Quenched free energy of a disordered helix–coil chain

In this Zimm–Bragg model each unit of an infinite polymer is coil or helix. A step adds a unit, with weight u if coil or v if helix, times x unless it is the first unit of a helix. Steps are independently of type A with (u, v) = (3, 1) or B with (u, v) = (4, 4), with probabilities 4/5 and 1/5, and x = 2 throughout. Bound γ = lim ⟨ln Z⟩/N = −βf per step.

Bounds are rounded outwards (lower ones down, upper ones up), as are the least and greatest ratios below. Gaps come from the printed numbers.

The state is the last unit, coil or helix. From the old state (row) to the new (column), the transfer matrices are A = [6 1; 6 2] and B = [8 4; 8 8].

By Jensen, averaging Z itself bounds γ from above: (4/5)A + (1/5)B = [32 8; 32 16]/5 has the characteristic polynomial 25λ² − 240λ + 256 and top eigenvalue (24 + 8√5)/5 ≈ 8.3777, so γ ≤ 2.1256. Multiplying each type's matrix by some c > 0 only adds ⟨ln c⟩ to γ, but can improve this annealed bound (Morita). Annealing shifts the types' frequencies to 0.681 and 0.319, and c = (7, 4) counters that. It gives [200 44; 200 88]/5, with eigenvalue (144 + 4√746)/5 ≈ 50.6504, and subtracting (4/5) ln 7 + (1/5) ln 4 leaves γ ≤ 2.0910. Such weights on runs of 2, 3 and 4 steps give 2.0906628, 2.0906625 and 2.0906625. From below, ln Z is convex in the entries' logarithms, so each entry may be replaced by its geometric mean: [6.3553 1.3195; 6.3553 2.6390] has eigenvalue 7.9379, and γ ≥ 2.0716.

End the product of matrices with the column e = (3, 4), which doesn't change γ. A step M after the k steps W multiplies Z by a weighted mean of the ratios of WMe's components to We's, whatever came earlier. So the mean logarithms of the least and greatest ratio bound γ.
k = 0: Ae = (22, 26): 13/2 to 22/3; Be = (40, 56): 40/3 to 14. So (4/5) ln(13/2) + (1/5) ln(40/3) ≤ γ ≤ (4/5) ln(22/3) + (1/5) ln 14, or 2.015 ≤ γ ≤ 2.122.
k = 1: AAe = (158, 184): 92/13 to 79/11; ABe = (296, 352): 148/11 to 176/13; BAe = (280, 384): 48/7 to 7; BBe = (544, 768): 68/5 to 96/7. So (16/25) ln(92/13) + (4/25) ln(148/11) + (4/25) ln(48/7) + (1/25) ln(68/5) ≤ γ ≤ (16/25) ln(79/11) + (4/25) ln(176/13) + (4/25) ln 7 + (1/25) ln(96/7), or 2.080 ≤ γ ≤ 2.095.
k = 2: AAAe = (1132, 1316): 329/46 to 566/79; AABe = (2128, 2480): 1064/79 to 310/23; ABAe = (2064, 2448): 153/22 to 258/37; ABBe = (4032, 4800): 504/37 to 150/11; BAAe = (2000, 2736): 57/8 to 50/7; BABe = (3776, 5184): 472/35 to 27/2; BBAe = (3776, 5312): 83/12 to 118/17; BBBe = (7424, 10496): 232/17 to 41/3. So 2.0893 ≤ γ ≤ 2.0912.
k = 3: AAAAe = (8108, 9424): 7.161 to 7.163; AAABe = (15248, 17728): 13.469 to 13.472; AABAe = (14832, 17280): 216/31 to 927/133; AABBe = (28992, 33792): 13.624 to 13.626; ABAAe = (14736, 17472): 364/51 to 307/43; ABABe = (27840, 33024): 580/43 to 688/51; ABBAe = (27968, 33280): 104/15 to 437/63; ABBBe = (55040, 65536): 860/63 to 1024/75; BAAAe = (14320, 19584): 136/19 to 179/25; BAABe = (26944, 36864): 13.472 to 256/19; BABAe = (26304, 36096): 188/27 to 411/59; BABBe = (51456, 70656): 804/59 to 368/27; BBAAe = (26944, 37888): 592/83 to 421/59; BBABe = (50944, 71680): 796/59 to 1120/83; BBBAe = (51456, 72704): 284/41 to 201/29; BBBBe = (101376, 143360): 396/29 to 560/41. The unrounded ratios give 2.09049 ≤ γ ≤ 2.09074.

Gaps are relative to the plain annealed bound's excess over the last row's midpoint, 0.0349.
k | sequences | γ ≥ | γ ≤ | gap | time
3 | 16 | 2.09049 | 2.09074 | 0.72% | <0.01 s
4 | 32 | 2.090640 | 2.090672 | 0.092% | <0.01 s
5 | 64 | 2.0906595 | 2.0906636 | 0.012% | <0.01 s
6 | 128 | 2.09066203 | 2.09066257 | 0.0015% | <0.01 s

The periodic chain AABAA = [27936 5520; 32544 6432] grows at 2.0890 per step, below γ. Long pure stretches, with eigenvalues 4 + √10 and 8 + 4√2, give 2.0979, above γ.